The lowest [3,1]S level of four electrons on a many-valley donor of charge 10: Temple's bound with correlated Gaussians

In an isotropic effective-mass model, four electrons with spin and valley labels are bound to a fixed charge Z = 10. In the continuum and in effective hartree, H = Σᵢ(pᵢ²/2 − 10/rᵢ) + Σᵢ<ⱼ 1/rᵢⱼ. The sector [3,1]S has an orbital function of Young symmetry [3,1] (three electrons can share an orbital, but not four), L = 0 and even parity, with multiplets at E₁ ≤ E₂ ≤ …. Enclose E₁.

Bounds and ranges are rounded outwards (lower ends down, upper ends up), with c, η and U − E₁ rounded up, and ρ − U down. The tables' gaps and shares come from the printed numbers.

Without repulsion [3,1]S begins with 1s³2s at −162.5; 1s³3s at −155.56. With hydrogenic orbitals of charge ζ, the repulsion in 1s³2s [3,1]S is, in Slater integrals, 3F⁰(1s,1s) + 3F⁰(1s,2s) − G⁰(1s,2s) = (15/8 + 17/27 − 16/729)ζ ≤ 2.4827ζ. So E₁ ≤ (13/8)(ζ² − 20ζ) + 2.4827ζ, or −138.621 at ζ = 9.24. Temple's inequality needs a proved ρ ≤ E₂ above the trial energy U, and −155.56 falls 17 short of this one. Bazley's inequality 1/r₁₂ ≥ P(P r₁₂ P)⁻¹P gives solvable Hamiltonians below H, where P projects on pairs from a set of hydrogenic and compact Slater-type orbitals. All omitted orbitals of each l are lowered to the first of them (marked ≥) and feel no repulsion, so the lowest state that uses one is infinitely degenerate, and caps every bound.
orbitals | states | cap (core + omitted orbitals) | E₁ ≥ | E₂ ≥
no repulsion | – | – | −162.5 | −155.56
1s–3s | 15 | [3]S + ≥4s at −138.94 | −143.34 | −138.96
1s–3s + 5 compact | 275 | [3]S + ≥4s at −135.79 | −139.97 | −135.79
1s–4s + 9 compact | 1628 | [3]S + ≥5s at −134.45 | −139.64 | −135.51
1s–4s + 25 compact | 45941 | [3]S + ≥5s at −134.27 | −139.33 | −135.27
We take ρ = −135.27.

Let ψ be a normalized sum of Gaussians exp(−Σ aᵢⱼ rᵢ·rⱼ), projected on [3,1]S. Put U = ⟨H⟩, R = (H − U)ψ and σ = ‖R‖. No spectrum lies between E₁ and ρ, so ⟨(H − E₁)(H − ρ)⟩ ≥ 0, which is Temple's E₁ ≥ U − σ²/(ρ − U). Gaussians lack cusps, so it can pay to discount R at high momenta. Inserting a weight 1/(H + c) > 0 replaces σ² by (ρ + c)⟨R,(H + c)⁻¹R⟩. Split H into kinetic and potential energy, T + V. In this sector H ≥ −139.33, so a dilation gives 0.85T + V ≥ −139.33/0.85. Hence H + c ≥ 0.15(T + 40) for c = 170 ≥ 0.15 × 40 + 139.33/0.85. As (ρ + c)/0.15 ≤ 232, the weighted bound is E₁ ≥ U − 232η/(ρ − U), for any η ≥ ⟨R,(T + 40)⁻¹R⟩. In ball arithmetic, with gaps relative to a binding energy of about 7.04:
Gaussians | U | ρ − U | σ² | Temple | η | weighted | its gap | seconds
1 | −129.00 | not positive | 8380 | no bound | 8.87 | no bound | – | 0.06
8 | −138.94 | 3.67 | 2200 | −739 | 0.115 | −146.21 | 103% | 1
30 | −139.0816 | 3.81 | 619 | −302 | 0.00987 | −139.683 | 8.5% | 5.9
80 | −139.09133 | 3.82 | 249 | −204.3 | 7.53×10⁻⁴ | −139.1371 | 0.65% | 24
200 | −139.092028 | 3.82 | 78.2 | −159.6 | 4.99×10⁻⁵ | −139.09506 | 0.043% | 120
450 | −139.0920678 | 3.82 | 15.4 | −143.13 | 8.30×10⁻⁶ | −139.092572 | 0.0072% | 460

To get η, use 1/(T + 40) ≤ 2.61 Σ t·exp(−tT) over t = 0.01, 0.001, …. For three of the bases, here is ⟨R,exp(−tT)R⟩ with its rounded share of the sum. At all smaller t it's replaced by σ².
t | eight Gaussians | 80 Gaussians | 450 Gaussians
0.01 | 0.720 (16%) | 0.00342 (12%) | 3.23×10⁻⁵ (10%)
0.001 | 18.2 (41%) | 0.0962 (33%) | 0.00123 (39%)
10⁻⁴ | 99.6 (23%) | 0.852 (30%) | 0.00912 (29%)
10⁻⁵ | 620 (14%) | 4.56 (16%) | 0.0368 (12%)
10⁻⁶ | – | 16.7 (5.8%) | 0.133 (4.2%)
10⁻⁷ | – | 76.5 (2.7%) | 0.428 (1.3%)
the rest | 2200 (5.6%) | 249 (0.96%) | 15.4 (5.4%)

The last bound loses 232 × 8.30×10⁻⁶/3.82 = 5.04×10⁻⁴, where Temple's loses 15.4/3.82 = 4.03. Down the ladder the residual's effective kinetic energy σ²/η runs 940, 19000, 63000, 330000, 1.6×10⁶, 1.9×10⁶, against ⟨T⟩ ≈ 139. The earlier U lie 1.1, 1.3, 1.1, 0.98 and 0.80 times their η above the last U, whereas the bound has to allow for an error of 60.7η. The weighted bound first beats the comparison's −139.33 at 80 Gaussians. With ρ = −155.56 there would be no bound. Choosing the share of T and c afresh, the last gap would be 0.18% with ρ = −138.96, 0.0082% with ρ = −135.79, 0.0076% with ρ = −135.51 and 0.0068% if ρ reached −135.02, a separate upper bound on E₂.

Thus −139.092572 ≤ E₁ ≤ −139.0920678, with the lower bound from the weighted column at 450 Gaussians. The [3,1]S continuum starts at the lowest [3]S level of three electrons, which a separate calculation puts in [−132.05327, −132.05324]. So E₁ is bound by 7.03879 to 7.03934. By Eckart, at most (U − E₁)/(ρ − E₁) ≤ 5.05×10⁻⁴/3.82 ≤ 1.4×10⁻⁴ of ψ's weight is in other levels. Uncertified, ψ has ⟨rᵢ⟩ = 0.3097, ⟨rᵢⱼ⟩ = 0.5068, ⟨1/rᵢ⟩ = 7.5041 and ⟨1/rᵢⱼ⟩ = 3.663, so ⟨V⟩ = −40 × 7.5041 + 6 × 3.663 ≈ −278.2.

The same method at other charges:
Z | ρ without repulsion | ρ with Bazley's | Gaussians | U | η | weighted
4 | −24.889 | −17.438 | 450 | −17.5164203 | 2.49×10⁻⁶ | −17.517212
6 | −56 | −44.257 | 450 | −45.0315986 | 3.43×10⁻⁶ | −45.031877
18 | −504 | −466.61 | 450 | −483.226605 | 2.25×10⁻⁵ | −483.227592